Cutting an acyclic C₁₄H₁₆ anion into fragments: lower bounds in the Hubbard model

The neutral parent is C₁₄H₁₆, with the SMILES [CH2]C([CH2])=CC=C(C=CC=C)C=CC=C. Its 14 carbons, numbered in that order, have one π orbital each, and the 13 bonds are 1–2–3, 4–5–…–10, 11–12–13–14, 2–4 and 6–11. The Hamiltonian is H = −t Σ hᵢⱼ + U Σ nᵢ↑nᵢ↓, where hᵢⱼ = Σσ (c†ᵢσ cⱼσ + h.c.) hops along a bond. Here t = 1 and U = 3, so energies are in units of t.

We bound E₀, the lowest energy of this finite lattice model with 15 π electrons, using interacting pieces of at most five atoms.

Bounds are rounded outwards (lower ones down, upper ones up). Gaps and percentages come from the printed numbers.

From above, the best determinant found gives −5.454 and a matrix-product state of bond dimension 200 gives E₀ ≤ −6.991, with a hopping energy of −14.3. For a lower bound, put xᵢ = nᵢ − 1 and qᵢ = xᵢ²/2. Since Σxᵢ = 1, the on-site terms equal 3Σqᵢ + 1.5, and any multiple μ(Σxᵢ − 1) can be subtracted. If H is cut into pieces, E₀ is at least the sum of their lowest eigenvalues, each taken over all electron numbers N and spins S (Anderson's bound).

Start with the bonds. Each term is shared equally among those of the 13 pieces that contain it. Here μ = 1.8, which leaves a constant of 3.3. Like pieces share a row.

piece | how many | N, S | energy ≥
−h₁₂ + 3q₁ + q₂ − 1.8x₁ − 0.6x₂ | 2 | 2, 0 | −1.363
−h₂₄ + q₂ + 1.5q₄ − 0.6x₂ − 0.9x₄ | 4 | 2, 0 | −1.482
−h₄₅ + 1.5(q₄ + q₅) − 0.9(x₄ + x₅) | 5 | 2, 0 | −1.387
−h₉,₁₀ + 1.5q₉ + 3q₁₀ − 0.9x₉ − 1.8x₁₀ | 2 | 2, 0 | −1.232

So E₀ ≥ 3.3 − 2×1.363 − 4×1.482 − 5×1.387 − 2×1.232 = −14.753. The pieces' ground states disagree: ⟨q₉⟩ is 0.144 in {9, 10} but 0.162 in {8, 9} (the symmetry-averaged trial state has 0.141). Moving a little of a term to the piece where it contributes the higher energy raises the sum.

The next table tunes the shares, then adds a free-electron piece that spans the whole graph (its minimum is −Σ|one-electron levels|), and then lets overlapping pieces trade terms Sᵢ·Sⱼ, xᵢxⱼ and longer hops that cancel in the sum. Each entry has its own tuned μ. A piece that lies inside a larger one is dropped.

pieces | how many | atoms in each | equal | tuned | free piece | trades | gap/hopping energy | seconds
bonds | 13 | 2 | −14.744 | −14.639 | −10.917 | −10.917 | 27% | 1.3
stars (an atom and its neighbours) | 10 | 3–4 | −8.921 | −8.265 | −8.265 | −8.159 | 8.2% | 1.9
connected triples | 14 | 3 | −9.649 | −9.036 | −8.814 | −8.676 | 12% | 2.1
connected sets of four | 15 | 4 | −9.508 | −7.867 | −7.867 | −7.644 | 4.6% | 5.5
bonds with all their neighbours | 9 | 4–5 | −8.967 | −7.645 | −7.645 | −7.464 | 3.3% | 7.7

For the bonds with all their neighbours, the three steps remove 67%, 0% and 9% of the equal shares' gap.

Here is a whole certificate on the bonds with all their neighbours, with the shares from the column “tuned” rounded. Here μ = 0.82, which leaves a constant of 2.32. Copies are images under the symmetries of H. A piece's slack is its mean in the symmetry-averaged trial state less its bound.

piece | copies | N, S | energy ≥ | slack
−(h₁₂ + h₂₃) − 0.96h₂₄ − 0.48h₄₅ + 3(q₁ + q₃) + 2.98q₂ + 2.26q₄ + 0.55q₅ − 0.82(x₁ + x₃) − 0.81x₂ − 0.57x₄ − 0.34x₅ | 1 | 6, 1 | −2.382 | 0.064
−0.04h₂₄ − 0.14h₄₅ − 0.07h₅₆ + 0.02q₂ + 0.31q₄ + 0.41q₅ + 0.03q₆ − 0.01(x₂ + x₆) − 0.05x₄ − 0.06x₅ | 1 | 4, 0 | −0.206 | 0.031
−0.38h₄₅ − 0.53h₅₆ − 0.27(h₆₇ + h₆,₁₁) + 0.43q₄ + 1.66q₅ + 1.11q₆ + 0.28(q₇ + q₁₁) − 0.2x₄ − 0.34x₅ − 0.31x₆ − 0.05(x₇ + x₁₁) | 1 | 5, 1/2 | −1.146 | 0.147
−0.2h₅₆ − 0.51h₆₇ − 0.22h₆,₁₁ − 0.36h₇₈ + 0.19q₅ + 0.93q₆ + 1.68q₇ + 0.38q₈ + 0.23q₁₁ − 0.04(x₅ + x₁₁) − 0.25x₆ − 0.24x₇ − 0.13x₈ | 2 | 5, 1/2 | −1.012 | 0.144
−0.01h₇₈ + 0.02q₇ + 0.01q₈ | 2 | 2, 0 | −0.014 | 0.006
−0.63h₇₈ − (h₈₉ + h₉,₁₀) + 0.79q₇ + 2.61q₈ + 3(q₉ + q₁₀) − 0.49x₇ − 0.69x₈ − 0.82(x₉ + x₁₀) | 2 | 5, 1/2 | −2.102 | 0.069

So E₀ ≥ 2.32 − 2.382 − 0.206 − 1.146 − 2×1.012 − 2×0.014 − 2×2.102 = −7.670. The slacks of all copies add up to 0.680, which is this certificate's gap up to rounding, and 42% of that lies in the piece on {5, 6, 7, 8, 11} and its image. The best entry in the table of all the cuts gives −7.464 ≤ E₀ ≤ −6.991.